A sum of squares for two coupled anharmonic coordinates

(a) A particle in two dimensions has H = −∇² + V with V = 4x⁴ + 9y⁴ + xy²/2 + 2x² (ħ²/2m = 1). E₀ is its lowest energy. Enclose E₀ between a sum of squares and a Gaussian.
(b) As in (a), with V = 4x⁴ + 9y⁴ + 2xy² + 2x².
(c) As in (a), with V = 4x⁴ + 9y⁴ + 9xy² + 2x².

Bounds are rounded outwards (lower ones down, upper ones up). Gaps and percentages come from the rounded numbers as printed.

(a) For any real vector field W, H = ΣAᵢ†Aᵢ + U with Aᵢ = ∂ᵢ + Wᵢ and U = V + div W − |W|². So E₀ ≥ min U.

W = (2x, 2y) has div W = 4 and |W|² = 4x² + 4y², so
  U = 4x⁴ + 9y⁴ + xy²/2 − 2x² − 4y² + 4
    = 4(x² − y²/16 − 1/4)² + (575/64)(y² − 148/575)² + (1/2)(xy + y/2)² + 3y²/8 + 1814/575
and E₀ ≥ 1814/575 > 3.15.

Upper bound. Let ψ² be Gaussian with variances (α, β) and mean (x₀, 0), so that its kinetic energy is 1/(4α) + 1/(4β). Here ⟨V⟩ = 4x₀⁴ + 24x₀²α + 12α² + 27β² + x₀β/2 + 2x₀² + 2α. With α = 1/5, β = 1/6 and x₀ = 0, E₀ ≤ (5/4 + 3/2) + (12/25 + 3/4 + 2/5) = 219/50 = 4.38.

So 3.15 ≤ E₀ ≤ 4.38, a gap of 29% of the zero-point energy. Numerically (uncertified) E₀ ≈ 4.314. On the same scale the lower bound misses it by 27%, and the upper by 1.5%.

(b) W = (2x, 2y) has div W = 4 and |W|² = 4x² + 4y², so
  U = 4x⁴ + 9y⁴ + 2xy² − 2x² − 4y² + 4
    = 4(x² − 3/8)² + 9(y² + x/9 − 2/9)² + (8/9)(x + 1/4)² + 47/16
and E₀ ≥ 47/16 > 2.93.

W = (11x/6 + 1/6, 13y/6) has div W = 4 and |W|² = 121x²/36 + 169y²/36 + 11x/18 + 1/36, so
  U = 4x⁴ + 9y⁴ + 2xy² − 49x²/36 − 169y²/36 − 11x/18 + 143/36
    = 4(x² − 29/144)² + 9(y² + x/9 − 89/324)² + (5/36)(x − 2/9)² + y²/4 + 16195/5184
and E₀ ≥ 16195/5184 > 3.12.

W = (y²/2 + 2x, 2y) has div W = 4 and |W|² = y⁴/4 + 2xy² + 4x² + 4y², so
  U = 4x⁴ + 35y⁴/4 − 2x² − 4y² + 4
    = 4(x² − 1/4)² + (35/4)(y² − 8/35)² + 461/140
and E₀ ≥ 461/140 > 3.29.

Upper bound. Here ⟨V⟩ = 4x₀⁴ + 24x₀²α + 12α² + 27β² + 2x₀β + 2x₀² + 2α. With α = 1/6, β = 1/6 and x₀ = 0, E₀ ≤ (3/2 + 3/2) + (1/3 + 3/4 + 1/3) = 53/12 < 4.42.

So 3.29 ≤ E₀ ≤ 4.42, a gap of 26% of the zero-point energy. Numerically (uncertified) E₀ ≈ 4.307. On the same scale the lower bounds 2.93, 3.12 and 3.29 miss it by 32%, 28% and 24%, and the upper by 2.6%.

(c) W = (x, y) has div W = 2 and |W|² = x² + y², so
  U = 4x⁴ + 9y⁴ + 9xy² + x² − y² + 2
    = 4(x² − y²/4 − 1/8)² + (35/4)(y² + 2x/5 − 1/10)² + 2(xy + y/2)² + (3/5)(x + 7/12)² + 79/48
and E₀ ≥ 79/48 > 1.64.

W = (5x/3 + 1/3, 4y/3) has div W = 3 and |W|² = 25x²/9 + 16y²/9 + 10x/9 + 1/9, so
  U = 4x⁴ + 9y⁴ + 9xy² − 7x²/9 − 16y²/9 − 10x/9 + 26/9
    = 4(x² − y²/4 − 19/72)² + (35/4)(y² + 8x/21 − 17/90)² + 2(xy + 7y/12)² + (4/63)(x + 7/6)² + 23y²/72 + 3583/1620
and E₀ ≥ 3583/1620 > 2.21.

W = (2y² + 2x, 3y/2) has div W = 7/2 and |W|² = 4y⁴ + 8xy² + 4x² + 9y²/4, so
  U = 4x⁴ + 5y⁴ + xy² − 2x² − 9y²/4 + 7/2
    = 4(x² − 5/16)² + 5(y² + x/10 − 9/40)² + (9/20)(x + 1/4)² + 181/64
and E₀ ≥ 181/64 > 2.82.

Upper bound. Here ⟨V⟩ = 4x₀⁴ + 24x₀²α + 12α² + 27β² + 9x₀β + 2x₀² + 2α. With α = 1/6, β = 1/6 and x₀ = −1/6, E₀ ≤ (3/2 + 3/2) + (145/324 + 3/4 − 1/4 + 7/18) = 1405/324 < 4.34.

So 2.82 ≤ E₀ ≤ 4.34, a gap of 37% of the zero-point energy (4.16). Numerically (uncertified) E₀ ≈ 4.161. On the same scale the lower bounds 1.64, 2.21 and 2.82 miss it by 61%, 47% and 32%, and the upper by 4.3%.